O(4) quantum rotors on the simple cubic lattice

Each site of the infinite simple cubic lattice has a unit vector n with 4 components, whose squared angular momentum L² has levels l(l + 2). A site has 6 neighbours.
H = ½ Σ L_i² − 5 Σ_⟨ij⟩ n_i·n_j.
Bound the ground-state energy per site, e.

Bounds are rounded outwards (lower ones down, upper ones up). Gaps come from the printed bounds.

Write the coupling as −15n·γn, where the matrix γ has 1/6 on bonds. Then −1 ≤ γ ≤ 1, and dropping L² gives e ≥ −15. Next give each bond the share |γ_ij| of its ends' kinetic energy. Its ground state is rotation invariant, and there it is |γ_ij| times the pendulum L² − 30 cos θ, with cos θ = n_i·n_j, which is tridiagonal on the zonal harmonics C_l, since cos θ C_l = ((l + 2)C_(l+1) + l C_(l−1))/(2l + 2). Its off-diagonal entries are negative, so putting any positive numbers in place of the C_l bounds it by the least ratio of a row's value to its C_l. Successive ratios C_l/C_(l−1) = 0.657, 0.502, 0.389, 0.306, 0.249, 0.255, 1, 1, … give at least −19.72. The shares add up to ½ per site, so e ≥ −9.860.

Completing a square gives L_i² ≥ div F_i − F_i² for any tangent field F_i. For a matrix B = b(γ), let F_i be the part of (Bn)_i tangent to the sphere, and s = n_i·(Bn)_i. Then L_i² ≥ 3(B_ii − s) + s² − (Bn)_i², and s² − 3s ≥ −9/4. What is left of H is a quadratic form in unit vectors, which its extreme eigenvalue bounds, so
e ≥ (3/2) tr b − 9/8 − ½ max(b² + 30γ),
with the trace taken per site and the maximum over −1 ≤ γ ≤ 1. Closed walks give tr γ² = 6/6² = 1/6, tr γ⁴ = 90/6⁴ and tr γ⁶ = 1860/6⁶, while tr γ = tr γ³ = tr γ⁵ = 0.
b = 4.31 − 3.48γ has tr b = 4.31 and b² + 30γ = 18.5761 + 0.0024γ + 12.1104γ² ≤ 30.689, so e ≥ −10.005.
b = 5.44 − 3.2γ − 1.99γ² has tr b = 613/120 and b² + 30γ = 29.5936 − 4.816γ − 11.4112γ² + 12.736γ³ + 3.9601γ⁴ ≤ 30.063, so e ≥ −8.494.
b = 5.48 − 2.74γ − 1.52γ² − 1.04γ³ has tr b ≈ 5.22667 and b² + 30γ = 30.0304 − 0.0304γ − 9.1516γ² − 3.0688γ³ + 8.0096γ⁴ + 3.1616γ⁵ + 1.0816γ⁶ ≤ 30.033, so e ≥ −8.302.
The spherical model's b = √(30 − 30γ) has tr b ≥ 5.33867 by Gauss quadrature, so e ≥ −8.117, which is the spin-wave energy less 9/8.

From above, independent rotors with |ψ|² = exp(κ cos θ) have ⟨cos θ⟩ = m(κ) = I₂(κ)/I₁(κ) and energy (3/8)κm − 15m². At κ = 9.7, m = 0.8498 and e ≤ −7.741. The bound from a Jastrow state, |ψ|² = exp(−0.25 × potential energy), is only −1.640.

The table collects the lower bounds, by the degree of b. Gaps to −7.741 are relative to the best trial state's zero-point energy, −7.741 + 15 = 7.259.
method | e ≥ | gap | seconds
single bonds | −9.860 | 29% | –
degree 1 | −10.005 | 31% | 0.003
degree 2 | −8.494 | 10% | 0.003
degree 3 | −8.302 | 7.7% | 0.004
degree 5 | −8.162 | 5.8% | 0.009
degree 8 | −8.128 | 5.3% | 0.04
square root | −8.117 | 5.2% | 0.06
So −8.117 ≤ e ≤ −7.741. Second-order perturbation theory gives −(3 × 25)/12 ≈ −6.250, above a trial state. Spin waves give −15 + 3/2 × 5.339 ≈ −6.99, above a trial state.
The structure factor S(k) averages to n² = 1 over the zone. For k ≠ 0, reflection positivity caps each component's susceptibility at 1/ε, with ε = 30(1 − γ(k)), and its double commutator with H is 3/4. So S(k) ≤ ½√(12/ε), whose average is at most ½√12 × 0.204. The rest, at least 0.64, must sit at k = 0, which proves long-range order.

With the coupling scaled, and the better lower bound's gap relative to the size of the upper bound:
factor | e ≥ (bonds) | e ≥ (square root) | e ≤ | state | gap
1/8 | −0.492 | −0.169 | −0.081 | Jastrow | 109%
1/4 | −1.515 | −0.871 | −0.636 | product | 37%
1/2 | −4.06 | −2.97 | −2.66 | product | 12%
2 | −22.46 | −19.80 | −19.32 | product | 2.5%
4 | −49.08 | −45.11 | −44.51 | product | 1.3%
16 | −217.59 | −209.10 | −208.07 | product | 0.50%